Is there a complete gap above band 4 of a tetragonal lattice with space group P4₂nm?

An atom in the infinite continuum has H = −∇² + V with

V = −(cos x cos z + cos y cos z) + 1.5 (cos x sin z + cos y sin z) + 3 sin x sin y cos z.

The coordinates are the phases bᵢ·r of the cell's reciprocal basis, so ∇² = ∂x² + ∂y² + 0.75∂z², with energies in units of ħ²b₁²/2m. Reciprocal vectors G = (h, j, l) have integer entries, and |G|² = h² + j² + 0.75l². Bound Δ = min E₅(k) − max E₄(k), over the whole Brillouin zone of the primitive cell.

Bounds are rounded outwards (lower ones down, upper ones up), and squared distances are rounded up. Percentages and bounds on Δ come from the printed numbers, unless marked “before rounding” or “by slope”.

Term by term V ≥ −(1×2 + 1.5×2 + 3×1) = −8, and subdividing the cell proves V ≥ v = −3.61. Treated as separate oscillators (uncertified), the wells give no gap above band 4, to the digits shown.

well at (in units of π) | per primitive cell | V | curvatures κ | quanta √(2κ) | lowest level
(0, 0, 1.69) | 2 | −3.61 | 0.139, 2.70, 3.47 | 0.527, 2.32, 2.63 | −0.87
(0.73, 0.73, 0.81) | 4 | −3.61 | 0.273, 3.61, 3.82 | 0.739, 2.69, 2.76 | −0.52

Symmetry and time reversal leave 1/16 of the zone, a polyhedron with corners Γ = (0, 0, 0), Z = (0, 0, 1/2), X = (1/2, 0, 0), R = (1/2, 0, 1/2), M = (1/2, 1/2, 0) and A = (1/2, 1/2, 1/2), where |k|² ≤ 11/16. Plane waves up to a cutoff give upper bounds. On the rest H(k) ≥ d(G) = (|G| − |k|max)² − 3.61. If every d exceeds 0.3, subtracting Σ V|G⟩⟨G|V/(d − 0.3) over them (Schur) gives a lower matrix, whose levels below 0.3 are lower bounds at every k. Where a coarse search puts the edges, the two matrices give:

G² up to | waves | least d | E₄ at Z | E₅ at Γ
3 | 29 | (√4 − 0.829)² − 3.61 ≈ −2.2 | ≤ 0.069, no lower bound | ≤ 0.296, no lower bound
5.75 | 81 | (√6.75 − 0.829)² − 3.61 ≈ −0.5 | ≤ −0.239, no lower bound | ≤ −0.048, no lower bound
9.75 | 147 | (√10 − 0.829)² − 3.61 ≈ 1.8 | [−0.365, −0.304] | [−0.106, −0.069]
14.75 | 277 | (√15.75 − 0.829)² − 3.61 ≈ 6.2 | [−0.3186, −0.3163] | [−0.07740, −0.07674]
20 | 455 | (√20.75 − 0.829)² − 3.61 ≈ 10.3 | [−0.31741, −0.31729] | [−0.077048, −0.076968]

With 455 waves, the symmetry points and corners show that Δ ≤ −0.076 + 0.318 = 0.242:

k | levels for V = 0 | lower bands, roughly | E₄ | E₅
Γ | 0, 3/4 (×2), 1 (×4) | −1.17, −1.02, −0.32 | [−0.320, −0.319] | [−0.078, −0.076]
Z | 3/16 (×2), 19/16 (×8) | −1.11, −1.11, −0.32 | [−0.318, −0.317] | [0.131, 0.132]
X | 1/4 (×2), 1 (×4) | −1.09, −1.09, −0.36 | [−0.362, −0.361] | [0.106, 0.107]
R | 7/16 (×4), 23/16 (×8) | −1.09, −1.09, −0.39 | [−0.387, −0.386] | [0.151, 0.152]
M | 1/2 (×4), 5/4 (×8) | −1.07, −1.07, −0.43 | [−0.434, −0.432] | [0.210, 0.211]
A | 11/16 (×8) | −1.11, −1.02, −0.42 | [−0.424, −0.423] | [−0.028, −0.027]

In between, use that H(k) − |k|² is affine in k. Cut the domain into eight cells and freeze the four lowest states of each centre. Their top Ritz value is at least E₄ and convex in k, so the corners prove E₄ ≤ −0.114:

corners (worst 6 cells) | top Ritz value there
Γ, X, R, (1/4, 1/4, 1/4) | −0.114, −0.266, −0.235, −0.298
Γ, Z, R, (1/4, 1/4, 1/4) | −0.158, −0.200, −0.198, −0.290
(1/4, 1/4, 1/4), Z, R, (1/4, 1/4, 1/2) | −0.309, −0.164, −0.249, −0.343
(1/4, 1/4, 1/4), X, M, A | −0.302, −0.165, −0.345, −0.299
Γ, X, (1/4, 1/4, 0), (1/4, 1/4, 1/4) | −0.165, −0.222, −0.330, −0.311
(1/4, 1/4, 0), X, M, (1/4, 1/4, 1/4) | −0.338, −0.206, −0.307, −0.315

For E₅, cut the domain afresh, and in each cell add to the lower matrix a large multiple of the projector on the centre's four lowest states. That has rank four, so the least eigenvalue μ is still at most E₅. For any point c, μ − |k − c|² is concave in k, so its least value at the corners bounds the whole cell. With rounded entries this gives E₅ ≥ −0.190:

corners (worst 6 cells) | μ there | c | squared distance to c | least difference
Γ, X, R, (1/4, 1/4, 1/4) | −0.156, 0.050, 0.050, 0.000 | (0.13, 0, 0.13) | 0.030, 0.150, 0.240, 0.088 | −0.190
(1/4, 1/4, 1/4), X, R, A | 0.003, −0.006, 0.080, −0.125 | (0.5, 0.32, 0.32) | 0.072, 0.180, 0.127, 0.057 | −0.186
Γ, X, M, (1/4, 1/4, 1/4) | −0.150, 0.027, 0.093, 0.003 | (0.13, 0.13, 0) | 0.034, 0.154, 0.274, 0.076 | −0.184
(1/4, 1/4, 1/4), X, M, A | −0.003, −0.008, 0.162, −0.108 | (0.5, 0.31, 0.31) | 0.069, 0.169, 0.109, 0.064 | −0.177
Γ, Z, (1/4, 0, 1/4), (1/4, 1/4, 1/4) | −0.143, 0.071, 0.021, −0.003 | (0.02, 0.02, 0.02) | 0.002, 0.174, 0.093, 0.146 | −0.149
(1/4, 1/4, 1/4), (1/4, 1/4, 1/2), R, A | 0.004, 0.005, 0.055, −0.091 | (0.47, 0.4, 0.47) | 0.108, 0.072, 0.162, 0.012 | −0.107

Conversely, E₄ ≥ −0.31741 at Z and E₅ ≤ −0.076968 at Γ, so Δ ≤ 0.240442. The slack is the distance to that, as a share of its size. Now bisect the worst cell repeatedly, each half keeping its parent's bound if that is better. Here the corner values and distances aren't rounded. For comparison, the last column uses only that √(E + 3.61) has slope at most 1 in k, with at least as many cells.

cells | max E₄ ≤ | min E₅ ≥ | Δ ≥ | slack | time | Δ ≥, by slope
3 + 3 | 0.063 | −0.368 | −0.431 | 279% | 2.1 s | −3.038
8 + 8 | −0.114 | −0.187 | −0.073 | 130% | 7.3 s | −2.291
40 + 40 | −0.273 | −0.080 | 0.193 | 20% | 34 s | −1.253
200 + 200 | −0.3119 | −0.0771 | 0.2348 | 2.3% | 180 s | −0.522
800 + 200 | −0.31724 | −0.07705 | 0.24019 | 0.10% | 270 s | −0.187

So 0.24019 ≤ Δ ≤ 0.240442, and the gap is complete. Before rounding, the cutoff's uncertainty in the two levels behind the upper bound makes up 80% of this interval. Discarding the cells whose bounds rule them out puts the minimum within 0.016 of Γ, up to symmetry.

The same proof at other depths gives:

V scaled by | max E₄ | min E₅ | Δ
0.25 | [0.936, 0.937] | [0.682, 0.684] | [−0.255, −0.252]
0.5 | [0.585, 0.587] | [0.556, 0.559] | [−0.031, −0.026]
0.75 | [0.161, 0.165] | [0.256, 0.257] | [0.091, 0.096]
1 | [−0.31741, −0.31724] | [−0.07705, −0.076968] | [0.24019, 0.240442]

The gap opens between 0.5 and 0.75 times this depth.